H at the tip of a cone: a lower bound from the local energy, built term by term

An electron moves at distance r from a nucleus of charge 1 fixed at the origin. A hard wall confines it to z ≥ −0.9r. E is the ground-state energy. In atomic units
  H = −∇²/2 + V, with V = −1/r.
A large variational calculation gives E ≈ −0.288672 (computed), and the continuum starts at 0. The task is to prove a lower bound without a basis set.

The configurations are |z| ≤ r with z ≥ −0.9r. The lowest state is unique and has no nodes, so it is a function of r and z. With Δ = ∇²,
  |∇r|² = 1, |∇z|² = 1, ∇r·∇z = z/r, Δr = 2/r, Δz = 0.

The local energy of φ = exp(−S) is
  W = Hφ/φ = V + ΔS/2 − |∇S|²/2.
For any state ψ of this form, integration by parts gives ⟨ψ|H − W|ψ⟩ = ∫|∇ψ − ψ∇φ/φ|²/2 ≥ 0, so E ≥ inf W (Barta's inequality). Here S must be finite inside the region. It may have cusps, but no kink across a surface, which would add a delta function to W. W is concave in the coefficients of S, so optimizing them is a convex problem with one constraint for each configuration, and only a few constraints are active. Adding a multiple of f to S changes W at the rate Δf/2 − ∇S·∇f. It can raise the best bound by at most its coefficient times the sum of these rates, weighted by the active constraints' Lagrange multipliers. Limits are for ε → 0⁺. Where W diverges, the constraint is that its leading coefficient is not negative, and the rates are those of that coefficient. The rates use the printed coefficients. Multipliers and optimized values are only computed. The multipliers add up to 1, apart from those where W diverges, and negligible ones are left out. “Proved” means that W ≥ the bound, with its denominators cleared, was verified rigorously for all configurations by Bernstein subdivision. Proved bounds are rounded down, and the gaps and their percentages come from the bounds and E as printed.

Start with S = αr + β ln(r) + γ ln(0.9r + z), for which
  W = β/(2r²) + (α − 1)/r + 9γ/(10r(0.9r + z)) − (100γ² + 181γ)/(200(0.9r + z)²) − 9γz/(10r(0.9r + z)²) − (β/r + α + 0.9γ/(0.9r + z))²/2 − γz(β/r + α + 0.9γ/(0.9r + z))/(r(0.9r + z)).
With γ = −0.28, β = 0.09 and α = 0.84, E ≥ −0.353 is proved, which leaves a gap of 0.064 to the computed E.
At the optimum, the active constraints are:
  (1) r = 1.07, z = −0.38 (at 111° to +z): multiplier 0.75
  (2) r = 1/ε, z = 1/ε (far away, along +z): W → −α²/2, multiplier 0.25
  (3) r = ε, z = −0.35ε (at the origin, at 110° to +z): ε²W → −β²/2 − βγ − 236γ²/121 + β/2 − 38γ/121, multiplier 0.2

Each new term comes from a scan of simple ones, with constants sized from the variational wave function. Every candidate in turn is added, with all the coefficients roughly optimized, and one is picked by how much of the gap it closes, with a penalty for a long Δf. The other candidates shown are sampled afterwards, favouring those that gain, but leaving out any that beat it or nearly tie. Pairs of the candidates shown are tried too, though some may be skipped. A pair is kept only if it looks clearly better than those tried that include the term picked and have no tiny coefficient. The search also tries dropping a term that it added earlier, or changing any constant in it. These tries are reported only when they are adopted.

Round 1. About 45 candidates are tried for a term δf, including these:
  f = z⁴/r⁴, Δf = 12z²/r⁴ − 20z⁴/r⁶.
  f = z³/r², Δf = 6z/r² − 10z³/r⁴.
  f = r/(r + z), Δf = 2/(r + z)².
  f = ln(2r + z), Δf = 3/(2r + z)².
With all the coefficients optimized again:
  f | rates at (1), (2), (3) | weighted sum | best δ | bound
  z⁴/r⁴ | 0.45, 0, 0.51 | 0.44 | 0.0093 | −0.348
  z³/r² | −0.60, −0.84, 0 | −0.66 | −0.012 | −0.350
  r/(r + z) | 1.2, 0, 1.3 | 1.2 | 0.086 | −0.301
  ln(2r + z) | 0.10, 0, 1.0 | 0.28 | 0.28 | −0.312
Keep r/(r + z), so that S = αr + β ln(r) + γ ln(0.9r + z) + δr/(r + z).
With δ = 0.086, γ = −0.319, β = 0.031 and α = 0.777, E ≥ −0.3019 is proved, which leaves a gap of 0.013.
At the optimum, the active constraints are:
  (1) r = 2.1, z = 0.3 (at 82° to +z): multiplier 0.931
  (2) r = 0.4, z = 0.06 (at 81° to +z): multiplier 0.06
  (3) r = 0.74, z = −0.58 (at 142° to +z): multiplier 0.009

Round 2. About 45 candidates are tried for a term ηf, including these:
  f = ln(0.5 + r − z), Δf = 4/(r(1 + 2r − 2z)²).
  f = z/(1 + r)², Δf = 6z/(1 + r)⁴ − 8z/(r(1 + r)³).
  f = z³/r³, Δf = 6z/r³ − 12z³/r⁵.
  f = ln(2r + z).
With all the coefficients optimized again:
  f | rates at (1), (2), (3) | weighted sum | best η | bound
  ln(0.5 + r − z) | −0.27, 0.64, −1.5 | −0.23 | no gain (meaning under about 1% of what is left to gain)
  z/(1 + r)² | 0.012, 0.29, 1.2 | 0.039 | 0.016 | −0.3011
  z³/r³ | 0.098, 2.8, 6.9 | 0.32 | 0.0011 | −0.3010
  ln(2r + z) | −0.19, 2.9, 4.0 | 0.033 | 0.066 | −0.2998
Keep ln(2r + z), so that S = αr + β ln(r) + γ ln(0.9r + z) + δr/(r + z) + η ln(2r + z).
With η = 0.07, δ = 0.067, γ = −0.37, β = 0.009 and α = 0.775, E ≥ −0.3004 is proved, which leaves a gap of 0.012.
The search went further, but those steps are left out, as each gained little or was not proved.

In all, S = 0.775r + 0.009 ln(r) − 0.37 ln(0.9r + z) + 0.067r/(r + z) + 0.07 ln(2r + z)
gives E ≥ −0.3004. The gap is 18% of the first one, and 4.1% of the binding energy.